The saturation field of a spin-½ Heisenberg strip with three sites, two triangles and two squares per cell

Each cell n ∈ ℤ has spins aₙ, bₙ and cₙ of length ½ (ħ = 1), and

H = H₀ − h Sᶻ_total, with H₀ = Σₙ [−aₙ·bₙ + 0.25 (aₙ·cₙ + aₙ·bₙ₊₁ + bₙ·cₙ) − bₙ·aₙ₊₁ − cₙ·aₙ₊₁].

Bracket h_sat, the least h at which the polarized state is a ground state.

Bounds and percentage ranges are rounded outwards (lower ends down, upper ends up), but values after ≈ are rounded to the nearest. Excesses come from the printed numbers.

The polarized state has ⟨H₀⟩ = −3 × 1/4 + 3 × 0.25 × 1/4 = −0.5625 per cell. A magnon (one spin lowered by a step) of momentum k costs an eigenvalue of h + T, where the Hermitian matrix T has

T_aa = 1.25, T_bb = 0.75, T_cc = 0.25, T_ab = −0.5 + 0.125 e^(ik) − 0.5 e^(−ik), T_ac = 0.125 − 0.5 e^(−ik), T_bc = 0.125.

With u = cos k, det(h + T) = h³ + 2.25h² + 0.25u²h − 0.25uh + (33/64)h + (1/32)u² + (13/256)u − 21/256. This is h(h² + 2.25h + 33/64) at k = 0 and h³ + 2.25h² + (65/64)h − 13/128 at k = π. Over all k, the largest root in h occurs at k ≈ 0.564π. Below it a magnon lowers the energy, so h_sat ≥ h₁ ≈ 0.10915.

For each spin let ν = ½ − Sᶻ and β = S⁺. Then, summing the quadratic form over sites, H = const + β†(h + T)β + V, with

V = Σₙ [−ν(aₙ)ν(bₙ) + 0.25 [ν(aₙ)ν(cₙ) + ν(aₙ)ν(bₙ₊₁) + ν(bₙ)ν(cₙ)] − ν(bₙ)ν(aₙ₊₁) − ν(cₙ)ν(aₙ₊₁)].

Magnons attract through ν(aₙ)ν(bₙ), ν(bₙ)ν(aₙ₊₁) and ν(cₙ)ν(aₙ₊₁), so h₁ might not suffice.

N magnons that change H₀ by E prove h_sat ≥ −E/N. Each row below limits the span from the first magnon to the last, in sites ordered a₁, b₁, c₁, a₂, …, which cramps the larger N.

N | greatest span | states | momentum | mean span | h_sat ≥ | above h₁?
2 | 48 | 144 | π | 5.0 | 0.1133 | yes
3 | 24 | 828 | 0.41π | 11.2 | 0.1099 | yes
4 | 16 | 1680 | 0 | 9.2 | 0.1040 | no
5 | 12 | 1485 | π | 7.4 | 0.0879 | no
6 | 12 | 2376 | π | 8.1 | 0.0799 | no

The two magnons favour c₁a₂ (19%), c₁b₂ (11%) and a₁b₁ (8.9%), with the rest spread over other configurations.

From above, H is the sum of the translates of

K = −(1/2) (a₁·b₁ + a₂·b₂) + (1/4) (a₁·c₁ + a₁·b₂ + b₁·c₁) − b₁·a₂ − c₁·a₂ − h[(1/2) (aᶻ₁ + aᶻ₂ + bᶻ₁ + bᶻ₂) + cᶻ₁],

whose polarized state lies below all its states with 1, 2, 3 and 4 magnons beyond h ≈ 0.3613, 0.175, 0.114 and 0.085 respectively (no larger number needs more than the highest of these), so h_sat ≤ 0.362. Longer runs of sites, and added terms that cancel between translates, give these upper bounds:

best cluster tried of each length | equal shares | best terms added | excess over 0.1133 | time
a₁…b₂ | 0.362 | 0.143 | 26% | 0.07 s
c₁…b₃ | 0.386 | 0.135 | 19% | 0.08 s
b₁…b₃ | 0.351 | 0.128 | 13% | 0.1 s
c₁…a₄ | 0.309 | 0.1231 | 8.6% | 0.2 s
c₁…b₄ | 0.234 | 0.1213 | 7.1% | 0.8 s
b₁…b₄ | 0.240 | 0.1208 | 6.6% | 4 s

So 0.1133 ≤ h_sat ≤ 0.1208, which exceeds h₁ by 3.8 to 10.7%. The lower bound comes from the row with N = 2 and greatest span 48, and the upper from the row b₁…b₄, by separate certificates that are not printed.

With coupling g on aₙ·bₙ + bₙ·aₙ₊₁ + cₙ·aₙ₊₁, and 2, 3 and 4 magnons kept within spans of only 32, 16 and 10 sites, which can understate or hide their binding:

g | h₁ | reached at | from 2 to 4 magnons | best upper bound on c₁…b₄
−0.25 | 0.3619 | k = π | 0.3625 (N = 2) | 0.3650
−0.5 | 0.2584 | k ≈ 0.806π | no clear gain | 0.2595
−1.5 | 0.0245 | k ≈ 0.355π | no clear gain | 0.0282